Three strictly correlated electrons in an exponential dot with a dome-shaped core

In the continuous plane, three electrons have a density ρ that is the sum of a part ∝ (1 − r²/4)³ for r < 2, holding 0.5, and a part ∝ exp(−2r/3), holding 2.5. Pairs at distance d repel with w = 1/d. V is the least mean repulsion of any plan, a joint distribution of the 3 positions with density ρ.

Bounds on V are rounded outwards (lower ones down, upper ones up), and percentages come from the printed numbers.

A first bound uses only ∫r²ρ = 0.5·0.8 + 2.5·13.5 = 34.15. As Σ_{i<j} d² = 3Σ|r_i|² − |Σr_i|², the mean d² of the 3 pairs is at most 1·34.15 = 34.15, and since w is falling and convex in d², V is at least 3 times w at that d²: V ≥ 0.513.

Upper bounds. The mean number N(r) within r is 1, 2 at r = 1.32, 3.03. Cut ρ into 1200 thin annuli of equal weight, deal them into 400 equally likely configurations, optimize each one's angles and rotate it at random. Placing electrons at N(r) = t, 1 + t, 2 + t for 0 < t < 1 gives V ≤ 0.778806, the zigzag t, 2 − t, 2 + t gives 0.735314, and annealing the deal gives 0.734932 (2 s).

Lower bounds. Suppose w ≥ g = u(r) + u(r′) + Σ_{l≤L} K_l(r, r′) cos lθ at all radii and mutual angles θ, where each kernel K_l is positive semidefinite. Summed over all pairs and self-pairs, its term is a sum of squared multipole moments, which average at least those of ρ (zero for l > 0). So V ≥ 2∫ρu + ½∬ρρK₀ − ½Σ∫ρK_l(r, r). A semidefinite program finds g in 18 radial splines, and interval arithmetic checks it everywhere, lowering it slightly where needed. Gaps to the best plan are relative to its repulsion:
L | unknowns | V ≥ | gap | time | g at r = r′ = 2.1
0 | 171 | 0.681599 | 7.3% | 5 s | 0.238
1 | 342 | 0.734646 | 0.039% | 6 s | 0.320 + 0.089 cos θ
2 | 513 | no gain | 0.039% | 5 s | 0.320 + 0.089 cos θ
3 | 684 | no gain | 0.039% | 7 s | 0.320 + 0.089 cos θ
Terms of g under 0.0005 in size are left out.

So 0.734646 ≤ V ≤ 0.734932. What follows is uncertified.

The bound's derivative approximates the Kantorovich potential v = δV/δρ; a trap −v would balance the repulsion. The last three columns are averages over the best plan, for an electron at r and for the count within r:
r | N(r) | ρ | v − v(6.3) | r² × outward force | distance to nearest neighbour | count's variance
0.47 | 0.20 | 0.26 | 0.614 | 0.02 | 3.0 | 0.16
0.9 | 0.60 | 0.18 | 0.563 | 0.11 | 2.7 | 0.24
1.2 | 0.89 | 0.12 | 0.519 | 0.22 | 2.6 | 0.09
1.6 | 1.21 | 0.068 | 0.456 | 0.41 | 2.6 | 0.20
2.1 | 1.52 | 0.044 | 0.377 | 0.67 | 2.9 | 0.28
2.6 | 1.79 | 0.031 | 0.304 | 0.94 | 3.0 | 0.22
3.3 | 2.11 | 0.020 | 0.217 | 1.23 | 3.3 | 0.12
4.1 | 2.39 | 0.011 | 0.138 | 1.45 | 4.1 | 0.24
6.3 | 2.81 | 0.0027 | 0 | 1.77 | 6.3 | 0.16

How closely the rounded series for g follow w at r = r′ = 2.1 (rounded and not yet lowered, they can slightly exceed it):
θ | w | L = 1 | L = 2
15° | 1.824 | 0.406 | 0.406
30° | 0.920 | 0.397 | 0.397
45° | 0.622 | 0.383 | 0.383
60° | 0.476 | 0.365 | 0.365
75° | 0.391 | 0.343 | 0.343
90° | 0.337 | 0.320 | 0.320
105° | 0.300 | 0.297 | 0.297
120° | 0.275 | 0.276 | 0.276
150° | 0.246 | 0.243 | 0.243
180° | 0.238 | 0.231 | 0.231

Each program's dual is a relaxed pair distribution. In any plan 3 + 2⟨Σ_{i<j} cos lθ⟩ is a mean square, but these distributions need to keep it nonnegative only for l ≤ L:
l | L = 1 | L = 2 | plan
1 | 0.4 | 0.4 | 0.4
2 | 1.3 | 1.2 | 1.1
3 | 5 | 5 | 4
4 | 2.2 | 2.2 | 4
5 | 4 | 4 | 3
6 | 2.5 | 2.5 | 2.0

Some of the plan's configurations, as radii and angles from the outermost, with their repulsion before rounding:
3.5 at 0°, 2.9 at 145°, 0.32 at 269°: repulsion 0.764
4.1 at 0°, 2.4 at 131°, 0.59 at 275°: repulsion 0.763
4.8 at 0°, 2.0 at 123°, 0.80 at 277°: repulsion 0.743
5.8 at 0°, 1.7 at 114°, 1.0 at 275°: repulsion 0.704
9.4 at 0°, 1.4 at 101°, 1.2 at 273°: repulsion 0.599